Zero-point energy of FAlCl⁺ with the exact kinetic energy

In FAlCl⁺, let ρ₁ and ρ₂ be the vectors from the central Al to F and Cl, in units of 1.597 and 1.997 Å, and θ the angle between them. Put uᵢ = 1/|ρᵢ|, zᵢ = 1 − uᵢ and d = cos θ + 1. With the commonest isotopes and the centre of mass removed, in cm⁻¹,

H = −0.3479∇₁² − 0.1209∇₂² − (0.4949∇₁ + 0.3958∇₂)² + V₁ + V₂ + (0.3479u₁² + 0.1209u₂²)(21800d + 10800d²) + W,
V₁ = 393000z₁² − 349000z₁³ + 4000000z₁⁶,
V₂ = 375000z₂² − 421000z₂³ + 10000000z₂⁶,
W = 7400z₁z₂.

The potential was fitted to B3LYP/def2-TZVPP gradients near equilibrium, except for the sixth powers, which were added to keep each Vᵢ above most of its quadratic term. The rounded numbers define H. Bound the lowest of its levels E₀ ≤ E₁ ≤ … with zero angular momentum. All claims are about this model, not about experiment.

Bounds, including any figure marked "at least", are rounded outwards (lower ones down, upper ones up), and the coefficients of inequalities in the safe direction. Gaps and percentages come from the printed bounds.

Three steps lead to a solvable operator below H. The term with the sum of gradients is the central Al atom's kinetic energy, which is nonnegative and is dropped. By Sturm's theorem V₁ ≥ 319000z₁² and V₂ ≥ 305000z₂². And completing squares, 7400z₁z₂ ≥ −2870z₁² − 4780z₂².

At zero angular momentum ψ depends only on the lengths ρᵢ and on c = cos θ, and on ρ₁ρ₂ψ each −∇ᵢ² acts as −∂²/∂ρᵢ² + uᵢ²L², with L² = −∂_c(1 − c²)∂_c. What is left therefore separates, since both bonds see the same angular operator L² + 21800d + 10800d². Its lowest levels λ are at least 208.79, 628.34 and 1049.75, as found in Legendre polynomials with the potential among high degrees replaced by its minimum.

Each bond is then a Kratzer problem k(−∂²/∂ρ² + λu²) + Dz², with levels D(1 − g/n²) for g = D/k and n = v + ½ + √(g + λ + ¼), v = 0, 1, …. For Al–F, k = 0.3479 and D = 319000 − 2870 = 316130, so g ≈ 908681 and the lowest has n − √g ≈ 0.609640 and an energy of at least 403.96. For Al–Cl, k = 0.1209 and D = 305000 − 4780 = 300220, so g ≈ 2483210 and the lowest has n − √g ≈ 0.566326 and an energy of at least 215.67. Adding the two bonds' energies at the same λ, for quanta (v₁, v₂, angular), gives E₀ ≥ 619.63 from (0, 0, 0), E₁ ≥ 815.89 from (0, 0, 1), E₂ ≥ 999.89 from (0, 1, 0) and E₃ ≥ 1012.86 from (0, 0, 2) (200 ms).

That bound on E₀ is 319 under the best upper bound below, or 34% of E₀. In the best trial state below (uncertified), the central atom's kinetic energy accounts for 207 of it, the lowered stretching curves for 72 and the cross terms for 3; the other 37 is gained by relaxing the state.

Temple's inequality needs a bound on E₁ above E₀ ≈ 938.9, and 815.89 is below it. Call the separable operator H₀. The levels of H₀ + t(H − H₀) rise with t, so a lower bound at one t holds at all larger t, and for H. If at some t a level's Ritz value is under the known bound on the next, Lehmann's method bounds that level and all lower ones from below. Starting from the separable state (0, 1, 1), with 520 functions (27 s):

t | known | Ritz value of the level beneath, at this t | new bounds
0.26 | E₄ ≥ 1196.05 | 1184.6 | E₃ ≥ 1184.5
0.3 | E₃ ≥ 1184.5 | 1173.4 | E₂ ≥ 1173.3
0.74 | E₂ ≥ 1173.3 | 1157.7 | E₁ ≥ 1157.7

Now take ρ₁^814.9 exp(−814ρ₁) ρ₂^1163 exp(−1162ρ₂) (1 − cos θ)^128 times a polynomial in ρ₁, ρ₂ and cos θ. All integrals are rational multiples of its norm (3.4 s). The Ritz energy ε is an upper bound, and with E₁ ≥ 1157.7 and the variance σ², Temple's lower bound is ε − σ²/(1157.7 − ε), provided that the denominator is positive.

degree | functions | ε | σ² | Temple's bound | gap/E₀
0 | 1 | 965 | 37480 | 770 | 21%
2 | 10 | 940 | 2613 | 927 | 1.4%
4 | 35 | 938.99 | 144.4 | 938.32 | 0.071%
6 | 84 | 938.944 | 7.747 | 938.908 | 0.0038%
8 | 165 | 938.9423 | 0.4131 | 938.9403 | 0.00021%
10 | 286 | 938.942131 | 0.02082 | 938.942035 | 1.0×10⁻⁵%

So 938.942035 ≤ E₀ ≤ 938.942131 for FAlCl⁺. The harmonic frequencies of this H are 1030.76, 529.15, 160.62 and 160.62, and half their sum, 940.575, is too high by at least 1.6. The best state has ⟨z₁⟩ = 0.00227, ⟨z₂⟩ = 0.00163 and ⟨d⟩ = 0.0078, uncertified.

Gaps and ratios use the printed bounds unless stated. Intermediate decimals and uncertified values are each rounded from full precision, but the half sum and the gain from relaxing use the printed ones. The final lower bound is the row of degree 10.